Gap of a frustration-free condensate with 4 modes

N bosons with annihilators a, b, c, d have the Hamiltonian H/N, where H = B₁†B₁ + B₂†B₂ + B₃†B₃ + B₄†B₄ + B₅†B₅ and
B₁ = a² − ab
B₂ = a² − b²
B₃ = ac − bc
B₄ = bc − 2bd
B₅ = c² − 4d²
Bound the least nonzero level Δ as N → ∞.

All bounds are rounded outwards (lower ones down, upper ones up). The percentage width comes from the printed bounds.

H is a sum of positive terms hᵢⱼ, one for each pair of particles. On monomials in the creation operators it acts by differentiation, and is an integer matrix. It conserves n(c) + n(d). Two particles: H = [[4,−1,−2], [−2,1,0], [−2,0,2]] on a²,ab,b²; H = [[1,−1,0], [−1,2,−2], [0,−2,4]] on ac,bc,bd; H = [[2,−8], [−8,32]] on c²,d²; and H = 0 on any other pair. So a pair term has norm 34.

Upper bounds. A condensate φ on which every B vanishes has zero energy. Move one boson to an eigenvector of the weighted sum of ∇B∇Bᵀ/|φ|². That state is an eigenstate of H/N up to an error of order 1/√N, so each nonzero eigenvalue x is at least Δ. A search for condensates with low x gave these examples. By amplitudes a:b:c:d,
1:1:0:0 has [[5,−5,0,0], [−5,5,0,0], [0,0,1,−2], [0,0,−2,4]]/2, x²(2x − 5)(x − 5) = 0, so Δ ≤ 5/2.
0:0:2:−1 has [[4,−4,0,0], [−4,20,0,0], [0,0,16,32], [0,0,32,64]]/5, x(x − 16)(25x² − 120x + 64) = 0, so Δ ≤ (12 − 4√5)/5 ≤ 0.6112.
1:1:12:6 has [[149,−149,0,0], [−149,149,0,0], [0,0,577,−1154], [0,0,−1154,2308]]/182, x²(91x − 149)(182x − 2885) = 0, so Δ ≤ 149/91.
1:1:2:1 has [[9,−9,0,0], [−9,9,0,0], [0,0,17,−34], [0,0,−34,68]]/7, x²(7x − 18)(7x − 85) = 0, so Δ ≤ 18/7.
1:1:4:2 has [[21,−21,0,0], [−21,21,0,0], [0,0,65,−130], [0,0,−130,260]]/22, x²(11x − 21)(22x − 325) = 0, so Δ ≤ 21/11.

Lower bounds. H² sums products of pair terms that coincide (≥ 0), share one particle (T) or are disjoint (R ≥ 0). If T + tR ≥ κH for n particles and some fixed t, averaging over the n-subsets of N particles gives T + tR(n − 3)/(N − 3) ≥ κH(N − 2)/(n − 2). For large N the left side is at most H², so Δ ≥ κ/(n − 2). For n = 3, κ is the least generalized eigenvalue away from the zero mode. On the classes of connected states on which H acts:
a³,a²b,ab²,b³: H = [[12,−2,−2,0], [−6,6,−2,−6], [−6,−2,4,0], [0,−2,0,6]], T = [[102,−22,−16,12], [−66,36,−2,−36], [−48,−2,18,0], [12,−12,0,24]], 3κ³ − 48κ² + 225κ − 320 = 0, κ = 2.818
a²c,a²d,abc,abd,b²c,b²d: H = [[6,0,−2,0,−2,0], [0,4,0,−1,0,−2], [−4,0,4,−2,−2,0], [0,−2,−2,5,0,0], [−2,0,−1,0,6,−4], [0,−2,0,0,−4,10]], T = [[22,0,−10,2,−8,8], [0,0,2,−4,8,−16], [−20,4,16,−6,−10,4], [4,−8,−6,8,4,0], [−8,8,−5,2,32,−40], [8,−16,2,0,−40,72]], 53κ⁵ − 723κ⁴ + 2487κ³ + 879κ² − 13160κ + 12288 = 0, κ = −2.188
ac²,acd,ad²,bc²,bcd,bd²: H = [[4,0,−8,−2,0,0], [0,1,0,0,−1,0], [−8,0,32,0,0,0], [−2,0,0,6,−2,−8], [0,−1,0,−4,6,−4], [0,0,0,−8,−2,40]], T = [[12,0,−16,−14,2,16], [0,0,0,4,−4,0], [−16,0,0,16,0,0], [−14,2,16,26,4,−88], [4,−4,0,8,24,−128], [16,0,0,−88,−64,544]], 6κ⁵ − 101κ⁴ + 121κ³ + 896κ² − 464κ − 1088 = 0, κ = −2.311
c³,cd²: H = [[6,−8], [−24,32]], T = [[24,−32], [−96,128]], κ = 4
c²d,d³: H = [[2,−24], [−8,96]], T = [[128,−1536], [−512,6144]], κ = 64
That proves nothing.
For n = 4, t = 1, κ is the least generalized eigenvalue away from the zero mode. On the classes of connected states on which H acts:
a⁴,a³b,a²b²,ab³,b⁴: H = [[24,−3,−2,0,0], [−12,15,−4,−6,0], [−12,−6,10,−3,−12], [0,−6,−2,9,0], [0,0,−2,0,12]], T + R = [[504,−90,−44,24,24], [−360,246,−48,−96,48], [−264,−72,136,−18,−192], [96,−96,−12,90,0], [24,12,−32,0,120]], 19κ⁴ − 1010κ³ + 18792κ² − 145512κ + 399056 = 0, κ = 7.104
the 8 states connected to a³c: κ = 0.8293
the 9 states connected to a²c²: κ = −1.027
the 8 states connected to ac³: κ = −1.542
c⁴,c²d²,d⁴: H = [[12,−8,0], [−48,34,−48], [0,−8,192]], T + R = [[120,−96,384], [−576,768,−9216], [384,−1536,30720]], κ² − 170κ + 1536 = 0, κ = 85 − √5689
c³d,cd³: H = [[6,−24], [−24,96]], T + R = [[408,−1632], [−1632,6528]], κ = 68
That proves nothing.

Lower bounds on Δ as n grows. Knabe's version uses only the n-particle gap ε and the pair term's norm, and the other columns are κ/(n − 2):
n | largest matrix | gap ε of H ≥ | Knabe (ε − 34)/(n − 2) | t = 0 | t = 1 | t = 100 | seconds
3 | 6 | 0.9552 | none | fails (≈ −2.3) | fails (≈ −2.3) | fails (≈ −2.3) | 0.02
4 | 9 | 1.694 | none | fails (≈ −1.1) | fails (≈ −0.77) | 0.0503 | 0.03
5 | 12 | 2.354 | none | fails (≈ −0.61) | fails (≈ −0.22) | 0.423 | 0.04
7 | 20 | 3.606 | none | fails (≈ −0.11) | 0.205 | 0.580 | 0.07
10 | 36 | 5.449 | none | 0.210 | 0.396 | 0.6043 | 0.1
15 | 72 | 8.509 | none | 0.399 | 0.491 | 0.6077 | 0.4
25 | 182 | 14.62 | none | 0.506 | 0.547 | 0.6092 | 3

So 0.6092 ≤ Δ ≤ 0.6112, a width of 0.33% of the upper bound. A worst state (uncertified) at n = 25, t = 100 has mean composition 4:<1:77:19%, against 0:0:80:20% for the best condensate above.